Two-electron density-matrix bounds for MgS⁻, (9e, 8o)

The bond length is set to 2.21 Å. H is the Coulomb Hamiltonian of 9 electrons in the 8 natural orbitals of a ²A₁ CASSCF/def2-SVP solution, with 10 inner orbitals (6 a₁, 2 b₁, 2 b₂) kept full. This finite model is defined by its integrals in double precision, and its lower bounds say nothing about the continuum.

Orbitals (C2v labels; main atomic weights; outer means beyond the valence shells):
1 (a₁): S 3sσ
2 (b₁), 3 (b₂): S 3pπ
4 (a₁): σ; S 3p 74%, Mg 3s 18%
5 (a₁): σ on Mg; Mg 3s 54%, Mg 3p 29%
6 (b₁), 7 (b₂): Mg 3pπ
8 (a₁): partly outer σ

The determinant Φ with occupations |22221000⟩ and unpaired spins up lies at −596.9761 hartree. E is H's lowest doublet eigenvalue, in millihartree (mEh) from there, and −E will be called the correlation energy. How closely does each positivity condition bound E, and what does it forbid?

Energy bounds are rounded outwards (lower ones down, upper ones up). The gaps and percentages that follow come from the printed numbers, and are rounded down where marked ≥.

⟨H⟩ is linear in the one- and two-electron density matrices (the moments), so its minimum under conditions that every state obeys is a lower bound, here certified in interval arithmetic. The minimizing moments are called the optimum. With annihilators a, occupations n = a†a and their total N, ⟨B†B⟩ ≥ 0 for any linear combination B of monomials aa (D), a†a† (Q) or a†a (G). For aaa (T1) or a†aa (T2), the three-electron terms cancel in ⟨B†B + BB†⟩ ≥ 0. With S_z = S = 1/2, the sum rules are ⟨X(N↑ − 5)⟩ = ⟨X(N↓ − 4)⟩ = ⟨XS₊⟩ = 0 for X = 1 or a†a. They fix 10 ↑↑, 20 ↑↓ and 6 ↓↓ electron pairs, and 3, 12 and 6 hole pairs. The 876 distinct moments fill blocks of these sizes.
operators | A₁ | A₂ | B₁ | B₂
D, Q, ΔS_z = 0 | 24 | 8 | 16 | 16
D, Q, ΔS_z = ±1 | 8 | 4 | 8 | 8
G, ΔS_z = 0 | 48 | 16 | 32 | 32
G, ΔS_z = ±1 | 24 | 8 | 16 | 16
T1, ΔS_z = ±1/2 | 64 | 48 | 56 | 56
T1, ΔS_z = ±3/2 | 12 | 16 | 14 | 14
T2, ΔS_z = ±1/2 | 224 | 144 | 184 | 184
T2, ΔS_z = ±3/2 | 64 | 48 | 56 | 56

H couples Φ by V = 107 mEh to a function with occupations |21121110⟩ that lies Δ = 890 above it, so those two alone reach about Δ/2 − √(V² + Δ²/4) = −13. Full CI (616 ²A₁ functions) gives a state Ψ with the leading weights |22221000⟩ 0.955, |21121110⟩ 0.0076, |21211101⟩ 0.0053, |22111011⟩ 0.0053, |20221200⟩ 0.0049, |22021020⟩ 0.0049 and occupations 1.997, 1.972, 1.972, 1.968, 1.005, 0.031, 0.031, 0.023. Ψ proves E ≤ −54.5383 and is numerically exact, so a lower bound's gap to that is its own slack. Among cheaper upper bounds, CISD (79 functions) gives −51.6, CISDT (258 functions) gives −52.4 and CISDTQ (478 functions) gives −54.458, with excitations counted by orbital occupations.

In the ladder, Pauli caps each spin orbital at one electron. An eigenvalue is the least value of a condition's mean square over B with coefficients of norm 1, and the last column has those below −10⁻⁵ of the next two conditions, at each optimum.
conditions | E ≥ | gap | gap over −E | seconds | eigenvalues
D | −3651 | 3596.4617 | 6594% | 0.4 | Q −3.2, G −14
D+Pauli | −2297 | 2242.4617 | 4112% | 0.3 | Q −1.0, G −6.1
DQ | −333 | 278.4617 | 511% | 0.3 | G −1.1, T1 −0.25
DG | −70.69 | 16.1517 | 30% | 0.5 | Q −0.039, T1 −0.033
DQG | −59.59 | 5.0517 | 9.3% | 0.6 | T1 −0.0059, T2 −0.0085
DQG+T1 | −56.81 | 2.2717 | 4.2% | 1.2 | T2 −0.0016
DQG+T2 | −54.7041 | 0.1658 | 0.30% | 7.0 | –
DQG+T1+T2 | −54.7041 | 0.1658 | 0.30% | 8.4 | –

D alone lets orbital 1 [S 3sσ] hold 4.07 electrons, and Pauli closes 38% of the D gap.

The D+Pauli optimum violates Q, for example on orbitals 4 [σ] and 5 [σ on Mg]. For B = a†₄↑a†₅↑, B†B = (1−n₄↑)(1−n₅↑) = 1 − n₄↑ − n₅↑ + n₄↑n₅↑ has the rounded mean 0.000 in Ψ, but −0.915 in that optimum. In all, Q closes 88% of the D+Pauli gap. Imposing this inequality alone gives E ≥ −2277, or 1.0% of the gain from Q. All of Q on these 2 orbitals gives E ≥ −2152, or 7.4% of that gain.

The DQ optimum violates G, for example on orbital 6 [Mg 3pπ]. For B = a†₆↑a₆↓, B†B = (1−n₆↑)n₆↓ = n₆↓ − n₆↑n₆↓ has the mean 0.008 in Ψ, but −0.056 in that optimum. In all, G closes 98% of the DQ gap. Imposing this inequality alone gains next to nothing.

The DG optimum violates Q, for example on orbitals 2 [S 3pπ] and 6 [Mg 3pπ]. Take B₁ = a†₆↑a†₆↓ and B₂ = a†₂↑a†₂↓.
rounded mean of | Ψ | DG
B₁†B₁ = (1−n₆↑)(1−n₆↓) = 1 − n₆↑ − n₆↓ + n₆↑n₆↓ | 0.976 | 0.972
B₂†B₂ = (1−n₂↑)(1−n₂↓) = 1 − n₂↑ − n₂↓ + n₂↑n₂↓ | 0.006 | 0.003
B₁†B₂ = a₆↓a₆↑a†₂↑a†₂↓ = a†₂↑a†₂↓a₆↓a₆↑ | −0.071 | −0.094
In the last column the cross term's size exceeds the Cauchy–Schwarz limit √(0.972×0.003) = 0.054. For B = B₁ + 7B₂, ⟨B†B⟩ = 0.972 + 49×0.003 − 14×0.094 = −0.197, against 0.276 in Ψ. In all, Q closes 69% of the DG gap. Imposing this 2×2 block alone gives E ≥ −70.64, or 0.5% of the gain from Q. All of Q on these 2 orbitals gives E ≥ −70.64, or 0.5% of that gain.

The DQG optimum violates T1, for example on orbitals 2, 3 [S 3pπ] and 7 [Mg 3pπ]. For B = a₇↓a₃↓a₂↓ (braces are anticommutators), {B†, B} = n₂↓n₃↓n₇↓ + (1−n₂↓)(1−n₃↓)(1−n₇↓) = 1 − n₂↓ − n₃↓ − n₇↓ + n₂↓n₃↓ + n₂↓n₇↓ + n₃↓n₇↓ has the mean 0.0020 in Ψ, but −0.0017 in that optimum. In all, T1 closes 55% of the DQG gap. Imposing this inequality alone gives E ≥ −59.56, or 1.1% of the gain from T1. All of T1 on these 3 orbitals gives E ≥ −59.54, or 1.8% of that gain.

The DQG optimum violates T2, for example on orbitals 3 [S 3pπ] and 6, 7 [Mg 3pπ]. For B = a†₆↓a₇↓a₃↓, {B†, B} = n₃↓(1−n₆↓)n₇↓ + (1−n₃↓)n₆↓(1−n₇↓) = n₆↓ − n₃↓n₆↓ + n₃↓n₇↓ − n₆↓n₇↓ has the mean 0.0025 in Ψ, but −0.0019 in that optimum. In all, T2 closes 97% of the DQG gap. Imposing this inequality alone gives E ≥ −59.57, or 0.4% of the gain from T2. All of T2 on these 3 orbitals gives E ≥ −59.40, or 3.9% of that gain.

The DQG+T1 optimum violates T2, for example on orbitals 2, 3 [S 3pπ], 4 [σ], 5 [σ on Mg], 6, 7 [Mg 3pπ] and 8 [partly outer σ]. Take B₁ = a†₇↑a₄↓a₃↓, B₂ = a†₆↑a₄↓a₂↓, B₃ = a†₄↑a₅↓a₄↓ and B₄ = a†₄↑a₈↓a₄↓.
rounded mean of | Ψ | DQG+T1
{B₁†, B₁} = n₃↓n₄↓(1−n₇↑) + (1−n₃↓)(1−n₄↓)n₇↑ = n₇↑ + n₃↓n₄↓ − n₃↓n₇↑ − n₄↓n₇↑ | 0.96465 | 0.96225
{B₂†, B₂} = n₂↓n₄↓(1−n₆↑) + (1−n₂↓)(1−n₄↓)n₆↑ | 0.96465 | 0.96225
{B₃†, B₃} = (1−n₄↑)n₄↓n₅↓ + n₄↑(1−n₄↓)(1−n₅↓) | 0.00672 | 0.00619
{B₄†, B₄} = (1−n₄↑)n₄↓n₈↓ + n₄↑(1−n₄↓)(1−n₈↓) | 0.00574 | 0.00559
{B₁†, B₂} = −[n₄↓ + (1−n₄↓)]a†₃↓a†₆↑a₇↑a₂↓ = −a†₃↓a†₆↑a₇↑a₂↓ | 0.00234 | 0.00302
{B₁†, B₃} = [n₄↓ + (1−n₄↓)]a†₃↓a†₄↑a₇↑a₅↓ = a†₃↓a†₄↑a₇↑a₅↓ | −0.01130 | −0.01785
{B₁†, B₄} = −[n₄↓ + (1−n₄↓)]a†₃↓a†₄↑a₈↓a₇↑ = −a†₃↓a†₄↑a₈↓a₇↑ | −0.00551 | −0.00685
{B₂†, B₃} = [n₄↓ + (1−n₄↓)]a†₂↓a†₄↑a₆↑a₅↓ = a†₂↓a†₄↑a₆↑a₅↓ | −0.01130 | −0.01785
{B₂†, B₄} = −[n₄↓ + (1−n₄↓)]a†₂↓a†₄↑a₈↓a₆↑ = −a†₂↓a†₄↑a₈↓a₆↑ | −0.00551 | −0.00685
{B₃†, B₄} = [(1−n₄↑)n₄↓ − n₄↑(1−n₄↓)]a†₅↓a₈↓ = −(n₄↑ − n₄↓)a†₅↓a₈↓ | −0.00528 | −0.00570
For B = B₁ + B₂ + 26B₃ + 26B₄, the last column gives ⟨B†B + BB†⟩ = 0.96225 + 0.96225 + 676×0.00619 + 676×0.00559 + 2×0.00302 − 52×0.01785 − 52×0.00685 − 52×0.01785 − 52×0.00685 − 1352×0.00570 = −0.38138, against 1.47014 in Ψ. In all, T2 closes 93% of the DQG+T1 gap. Imposing this 4×4 block alone gains next to nothing. All of T2 on these 7 orbitals gives E ≥ −56.496, or 15% of the gain from T2.

The optima's moments, here and above, are uncertified. In this selection, n with no arrow counts both spins, and S is an orbital's spin.
rounded mean of | Ψ | DQG+T1+T2 | DQG+T1 | DQG | DQ
n₁ | 1.997 | 1.997 | 1.997 | 1.995 | 1.927
n₂, n₃ | 1.972 | 1.972 | 1.968 | 1.964 | 1.721
n₄ | 1.968 | 1.968 | 1.966 | 1.964 | 1.709
n₅ | 1.005 | 1.005 | 1.008 | 1.014 | 1.211
n₆, n₇ | 0.031 | 0.032 | 0.034 | 0.036 | 0.257
n₈ | 0.023 | 0.023 | 0.025 | 0.026 | 0.196
a†₆↑a†₆↓a₂↓a₂↑ | −0.071 | −0.072 | −0.074 | −0.075 | −0.287
a†₈↑a†₈↓a₄↓a₄↑ | −0.055 | −0.055 | −0.057 | −0.051 | −0.190
a†₆↑a†₆↓a₄↓a₄↑ | −0.038 | −0.038 | −0.041 | −0.055 | −0.121
S₂·S₆ | −0.011 | −0.011 | −0.012 | −0.010 | 0.010
S₄·S₈ | −0.008 | −0.008 | −0.008 | −0.007 | 0.004

So −54.7041 ≤ E ≤ −54.5383. CISD provably holds at least 51.6/59.59 ≥ 86.5% of the correlation energy by DQG, and 51.6/54.7041 ≥ 94.3% by DQG+T1+T2.